Closed-form bounds for an acyclic C₁₃H₁₅ radical in the Hubbard model

The molecule is C₁₃H₁₅, with the SMILES [CH2]C=CC(=CC=C)C(=C)C=CC=C. Its 13 carbons, numbered in that order, have one π orbital each, and the 12 bonds are 1–2–…–7, 8–9, 10–11–12–13, 4–8 and 8–10. The Hamiltonian is H = −t Σ hᵢⱼ + U Σ nᵢ↑nᵢ↓, where hᵢⱼ = Σσ (c†ᵢσ cⱼσ + h.c.) hops along a bond. Here t = 1 and U = 4, so energies are in units of t.

We bracket E₀, the lowest energy of this finite lattice model with 13 π electrons, from the bond graph and its spectrum. Working figures are rounded, while bounds come from interval arithmetic.

Bounds are rounded outwards (lower ones down, upper ones up), and working figures to the nearest. Gaps and percentages come from the printed bounds, and a percentage after “at least” is rounded down.

The graph is bipartite, with the seven atoms 1, 3, 5, 7, 8, 11 and 13 on one sublattice and six on the other, so by Lieb's theorem the ground state has spin 1/2. Its adjacency matrix A has one zero eigenvalue, and the others are ±x, where y = x² solves y⁶ − 12y⁵ + 53y⁴ − 108y³ + 102y² − 38y + 4 = 0. So x = 2.17956, 1.69581, 1.41421, 1.30228, 0.71263 and 0.41229. Dropping the repulsion gives E₀ ≥ −2Σx ≥ −15.434.

Langer and Mattis's bound splits H − 13 by spin, into two copies of Tσ + Σsᵢ(nᵢσ − ½), where Tσ is one spin's hopping and sᵢ = 2nᵢ,−σ − 1 = ±1 is conserved. With s the diagonal matrix of those signs, each is at least −½tr√(A² + 1 − (As + sA)). Changing sign on one sublattice reverses only the last term, so by concavity it can be dropped:
E₀ ≥ 13 − tr√(A² + 1) ≈ 13 − 2(2.3980 + 1.9687 + 1.7320 + 1.6419 + 1.2279 + 1.0817) − 1 = −8.1004, and the certified bound is E₀ ≥ −8.101.

Counting closed walks avoids the eigenvalues. From tr A² = 24, Jensen's inequality gives E₀ ≥ 13 − 13√(24/13 + 1) ≥ −8.932. The graph has 12 bonds, 13 two-bond paths, 14 three-bond paths and two three-armed stars, so tr A⁴ = 2×12 + 4×13 = 76 and tr A⁶ = 2×12 + 12×13 + 6×14 + 12×2 = 288. The Gauss rule with these moments of y = x² has nodes at the roots of 103y² − 480y + 284, 0.6955 and 3.9647, with weights 8.4243 and 4.5757. It can only overestimate √(y + 1), whose fourth derivative is negative, so E₀ ≥ −8.165, which recovers 92% of the 0.831 that Jensen lost.

For upper bounds, let the two spins fill the negative levels of −A with opposite staggered potentials ±Δ. At Δ = 1.6, with ω = √(x² + Δ²), each eigenvalue ±x contributes −x²/ω to the hopping energy and Δ/ω to the total staggered moment.

x | eigenvalues | ω | x²/ω | Δ/ω
2.17956 | 2 | 2.70379 | 1.75697 | 0.59176
1.69581 | 2 | 2.33147 | 1.23346 | 0.68626
1.41421 | 2 | 2.13541 | 0.93658 | 0.74927
1.30228 | 2 | 2.06299 | 0.82208 | 0.77557
0.71263 | 2 | 1.75153 | 0.28994 | 0.91349
0.41229 | 2 | 1.65227 | 0.10288 | 0.96836
0.00000 | 1 | 1.60000 | 0.00000 | 1.00000

The hopping energy is −10.28382, and the moment per atom is m = 0.797648. Each atom's double occupancy is (1 − mᵢ²)/4, and uneven moments only lower the total, so this spin-density wave's repulsion is at most 13(1 − m²) ≈ 4.72885, and E₀ ≤ −5.554. A self-consistent unrestricted determinant reaches −5.602, with |n↑ − n↓| = 0.88 (1, 7, 9, 13), 0.78 (3, 5, 10), 0.77 (11), 0.76 (2, 6, 12), 0.69 (4) and 0.68 (8) on the atoms in brackets.

A product of singlets puts the two-electron ground state on 2–3, 4–5, 6–7, 8–9, 10–11 and 12–13 (2 − √8 = −0.8284 each), and leaves one electron on atom 1. The other six bonds average to zero, so E₀ ≤ −4.970.

With the unrestricted determinant, −8.101 ≤ E₀ ≤ −5.602, a gap of 45% of that state's binding energy from separate atoms. A matrix-product state of bond dimension 200 reaches −6.962, so at least 54% of that gap is on the upper side. Redoing the closed-form constructions at other U gives:

U | E₀ ≥ | ≤ spin-density wave | ≤ product of singlets | gap to the best of these
0.5 | −14.032 | −13.818 | −10.593 | 1.5%
1 | −12.816 | −12.219 | −9.369 | 4.9%
2 | −10.836 | −9.224 | −7.416 | 17%
8 | −5.164 | −2.939 | −2.832 | 76%
16 | −2.867 | −1.492 | −1.477 | 92%